The scattering length of the potential r²/(1 + r)¹⁰ in the s wave, bounded by its Born series

In the continuum in three dimensions, H = −∇² + g v(r) (ħ = 1, mass ½), with v(r) = r²/(1 + r)¹⁰. At zero energy and ℓ = 0 the radial function R approaches 1 − a/r. How tightly do N Born terms confine a at g = 4000 and g = −420, and what changes with v multiplied by 1/(1 + r)²?

Bounds are rounded outwards (lower ones down, upper ones up), as is the limit on the eigenvalues x, but coefficients in formulas go to the nearest. Percentages, except shares of μ, come from the printed numbers.

Expand r R = Σ(−g)ⁿfₙ from the free solution f₀ = y − 1, where y = 1 + r. Later orders are bounded and solve −fₙ₊₁″ = v fₙ with fₙ₊₁(0) = 0. Then a = m₀g − m₁g² + m₂g³ − …, with mₙ = fₙ₊₁(∞).

v f₀ = 1/y⁷ − 3/y⁸ + 3/y⁹ − 1/y¹⁰
f₁ = 1/630 − 1/(30y⁵) + 1/(14y⁶) − 3/(56y⁷) + 1/(72y⁸)
m₀ = 1/630 ≈ 0.001587302
v f₁ = 1/(630y⁸) − 1/(315y⁹) + 1/(630y¹⁰) − 1/(30y¹³) + 29/(210y¹⁴) − 193/(840y¹⁵) + 97/(504y¹⁶) − 41/(504y¹⁷) + 1/(72y¹⁸)
f₂ = 1549/771891120 − 1/(26460y⁶) + 1/(17640y⁷) − 1/(45360y⁸) + 1/(3960y¹¹) − 29/(32760y¹²) + 193/(152880y¹³) − 97/(105840y¹⁴) + 41/(120960y¹⁵) − 1/(19584y¹⁶)
m₁ = 1549/771891120 ≈ 2.006760×10⁻⁶
m₂ ≈ 2.820622×10⁻⁹, m₃ ≈ 4.015314×10⁻¹², m₄ ≈ 5.727143×10⁻¹⁵, m₅ ≈ 8.171371×10⁻¹⁸, m₆ ≈ 1.165937×10⁻²⁰

These are moments of a positive measure μ on the eigenvalues x of the Birman–Schwinger kernel K = √v (−∇²)⁻¹ √v, and a = ∫ g dμ/(1 + gx). Here Tr K = 1/504 ≈ 0.0019841, which exceeds each x, so 0 < x < 1/504. For g > −504, Jensen's inequality for dμ shows that (g/630)/(1 + 1549g/1225224) is below a for repulsion and above it for attraction. For x dμ it gives a ≤ g/630 − (2.00676×10⁻⁶ g²)/(1 + 0.00140556g). For (1 − 504x)dμ, whose mean is (m₁ − 504m₂)/(m₀ − 504m₁) ≈ 0.00101610, it gives a ≥ 0.00118039g/(1 + 0.00101610g) + 0.000406913g/(1 + g/504). With m₀m₂ − m₁² ≈ 4.5009×10⁻¹³, m₀m₃ − m₁m₂ ≈ 7.1320×10⁻¹⁶ and m₁m₃ − m₂² ≈ 1.0186×10⁻¹⁹, the two-point Gauss rule sharpens the first formula to (g/630 + 5.08429×10⁻⁷ g²)/(1 + 0.00158457g + 2.26313×10⁻⁷ g²). Decimals are shown rounded, while these formulas, the Born sums and the bounds use unrounded ones. The tables use such rules for N moments, fixing nodes at the ends of the range as needed (Radau, Lobatto), and gaps are relative to a as found by direct integration.

At g = 4000 the series diverges, its radius being below m₀/m₁ ≈ 791.0:
N | Born sum | lower | upper | gap
1 | 6.349 | 0.71 | 6.35 | 421%
2 | −25.76 | 1.04 | 2.76 | 128%
3 | 154.8 | 1.11 | 1.51 | 30%
4 | −873.2 | 1.321 | 1.47 | 11%
5 | 4991 | 1.324 | 1.3437 | 1.5%
6 | −28480 | 1.33947 | 1.3431 | 0.27%
7 | 162500 | 1.33952 | 1.339862 | 0.026%
Direct integration (uncertified) gives 1.339821, so the upper bound has 87% of the slack at N = 4.

At g = −420 the sector has no bound state, since 420 < 504:
N | Born sum | lower | upper | gap
1 | −0.6667 | −4.00 | −0.66 | 217%
2 | −1.021 | −2.80 | −1.42 | 90%
3 | −1.230 | −1.90 | −1.530 | 24%
4 | −1.355 | −1.585 | −1.54106 | 2.9%
5 | −1.429 | −1.5428 | −1.5413495 | 0.094%
6 | −1.474 | −1.541399 | −1.54135794 | 0.0027%
Direct integration (uncertified) gives −1.54135806, so the four-term sum misses by 12% and the Gauss rule by 0.019%.

With v multiplied by 1/(1 + r)²:
v f₀ = 1/y⁹ − 3/y¹⁰ + 3/y¹¹ − 1/y¹²
f₁ = 1/2310 − 1/(56y⁷) + 1/(24y⁸) − 1/(30y⁹) + 1/(110y¹⁰)
m₀ = 1/2310 ≈ 0.0004329004
v f₁ = 1/(2310y¹⁰) − 1/(1155y¹¹) + 1/(2310y¹²) − 1/(56y¹⁷) + 13/(168y¹⁸) − 113/(840y¹⁹) + 31/(264y²⁰) − 17/(330y²¹) + 1/(110y²²)
f₂ = 71/328297200 − 1/(166320y⁸) + 1/(103950y⁹) − 1/(254100y¹⁰) + 1/(13440y¹⁵) − 13/(45696y¹⁶) + 113/(257040y¹⁷) − 31/(90288y¹⁸) + 17/(125400y¹⁹) − 1/(46200y²⁰)
m₁ = 71/328297200 ≈ 2.162675×10⁻⁷
m₂ ≈ 1.181862×10⁻¹⁰, m₃ ≈ 6.527072×10⁻¹⁴
Now Tr K = 1/1320 ≈ 0.00075758, so 0 < x < 1/1320. For g > −1320, 0.000320186g/(1 + 0.000408755g) + 0.000112715g/(1 + g/1320) ≤ a ≤ g/2310 − (71g²/328297200)/(1 + 0.000546482g). At g = 4000 that is 0.597 ≤ a ≤ 0.646, around the integrated 0.63249, a gap of 7.7% instead of 30%. The Gauss rule (g/2310 + 4.95017×10⁻⁸ g²)/(1 + 0.000613927g + 3.36941×10⁻⁸ g²) gives a ≥ 0.63172. Numerically, the largest x is 1/1807 instead of 1/700.8, and its share of μ 89% instead of 87%.